Bound states of a waveguide link with two leads

← A
· ↓

The lettered column is 3 wide, and the row is 2 high. Each arrow continues its row or column to infinity. With hard walls, bound the eigenvalues λₙ of −∇² below the continuum.

Bounds are rounded outwards (lower ones down, upper ones up).

The leads are 2 and 3 wide, so the continuum's edge is π²/9 = 1.096623. Cutting off the leads and separating these pieces, with Neumann conditions on all sides that aren't entirely wall, can only lower any level that lies below the edge:

piece | size | hard on | levels/π²
A | 3×2 | right, top | (1/6)² + (1/4)² = 13/144; too high: (1/2)² + (1/4)² = 5/16

With one value below 1/9, at most one level lies there. Hard walls around A give 13/36, too high to show binding.

Cut each lead off. A hard wall at the cut raises the levels. A Robin wall with the coefficient κ = √(t − ε), where t is that lead's threshold, can only lower any level that lies below the energy ε. With ε at the edge, finite elements (Lehmann–Goerisch from below, Ritz from above) bracket the count:

lead kept, in widths | Robin levels ≥ | hard levels ≤ | count | time
0 | 1.322 | 3.566 | 0 | 0.2 s
1/2 | 1.229 | 1.724 | 0 | 0.6 s
3/2 | 1.141 | 1.284 | 0 | 0.2 s

So no level lies below the edge.